Is there a gap in a qutrit chain with the moves 02 ↔ 20 and 11 ↔ 12?

Each site of an infinite chain has the states |0⟩, |1⟩, |2⟩, and H = Σhᵢ, where hᵢ acts on 2 consecutive sites as P₁ + P₂ + P₃, with orthogonal projectors on
P₁: 3|02⟩ − 2|20⟩
P₂: 2|11⟩ − 3|12⟩
P₃: |22⟩
Bound Δ, the infimum of the positive spectrum over all finite defects and domain walls between zero-energy states.

All bounds are rounded outwards (lower ones down, upper ones up). The percentage width comes from the printed bounds, as does the percentage after “at least”, which is rounded down.

The moves conserve the count N(1) + N(2). Up to period 3, the repeating patterns on which no term acts are 0, 01 and 001.

Upper bounds. H maps a finite defect in such patterns only to other shapes and positions of it, and any positive level among these is at least Δ (z is the Bloch phase per step, tried at ±1). A search of hundreds of defects for low levels gave these examples:
- …000 1 1010…, …000 12 0101… and …000 102 1010… form a closed class, which stays in place. On it 13H = [[4,−6,0], [−6,13,−6], [0,−6,9]]. Here there is 1 zero mode, and the next level is 7/13.
- …000 2 000… only hops, in steps of 1. On it 13H = 13 − 6z − 6z⁻¹. At z = 1 this is 1/13.
- …000 10000221 000… belongs to a closed class of 22 shapes, which stays in place. Here the lowest level is at most 0.03760.
- …0101 11 000… reaches more than 1000 shapes. Keeping 3, 10, 40, 200, 1000 of them, always adding the narrowest neighbour (widths up to 2, 4, 8, 19, 44), and minimizing ⟨H²⟩/⟨H⟩, which ignores zero modes, gives Δ ≤ 0.385, 0.113, 0.0397, 0.03730, 0.03729.

On 3 sites, h₁+h₂ splits the strings on which it acts into connected classes:
002 020 200 (and 1 more with this spectrum): [[9,−6,0], [−6,13,−6], [0,−6,4]]/13, eigenvalues 0, 7/13, 19/13
011 012 (and 2 more with this spectrum): [[4,−6], [−6,9]]/13, eigenvalues 0, 1
022 202 220: [[22,−6,0], [−6,13,−6], [0,−6,17]]/13, eigenvalues 7/13, 19/13, 2
111 112 121 122: [[8,−6,−6,0], [−6,13,0,−6], [−6,0,9,0], [0,−6,0,22]]/13, characteristic polynomial 2197x⁴ − 8788x³ + 10985x² − 4394x + 144, eigenvalues 0.0359, 0.734, 1.27, 1.96
221: 1
222: 2

Lower bounds. Let εₘ be the least nonzero level of m consecutive terms with open ends. Terms more than 1 apart commute, so their products are ≥ 0, and ‖h‖ ≤ 1. Squaring the block and adding its translates, as Knabe did, then gives Δ ≥ (mεₘ − 1)/(m − 1), which no length below makes positive. More flexibly, a semidefinite program makes Σᵢⱼhᵢhⱼ/(m − |i − j|) − γΣhᵢ/m + Y⊗1 − 1⊗Y ≥ 0 on the block, where Y acts on the excited states of m − 1 terms, within each class of strings that they connect. Over all translates Y cancels and only distant products are missing, so H² ≥ γH and Δ ≥ γ.
m | largest matrix | εₘ ≥ | in the class of | unknowns in Y | γ | seconds
2 | 4 | 0.0359 | 111 | 3 | fails (≈ −0.52) | 0.03
3 | 8 | 0.0359 | 0111 | 27 | fails (≈ −0.0089) | 0.05
4 | 16 | 0.0359 | 00111 | 160 | 0.0324 | 0.3
5 | 32 | 0.0359 | 000111 | 854 | 0.03660 | 1
6 | 64 | 0.0359 | 0000111 | 4439 | 0.03716 | 20
7 | 128 | 0.0359 | 00000111 | – | not run | 0.5

What mattered at m = 5. Each version of that inequality is limited by a worst block state (uncertified), whose products at distance 0, 1, … add up to about the best γ, in units of its energy. With Y = 0 it has ≈0, ≈0, ≈0, 50, 50% of its energy on successive terms (averaged over degenerate states), whereas Y forces equal shares.
version | % of its energy in the leading parts of h | products by distance | γ
Y = 0 | P₂: 64, P₃: 36 | 1.000, −1.205, ≈0, ≈0, ≈0 | none
no products beyond distance 1 | P₂: 51, P₃: 36, P₁: 13 | 1.000, −1.063 | none
full | P₂: 52, P₃: 39, P₁: 9 | 1.0000, −1.0230, 0.0548, 0.0045, 0.0003 | 0.03660

So 0.03716 ≤ Δ ≤ 0.03729, a width of 0.35% of the upper bound. The level ε₇ ≤ 0.0360, with ≈0, ≈0, ≈0, ≈0, ≈0, 50, 50% of its energy on successive terms (averaged over its degenerate states), lies at least 3.1% below Δ: the ends put it inside the bulk gap.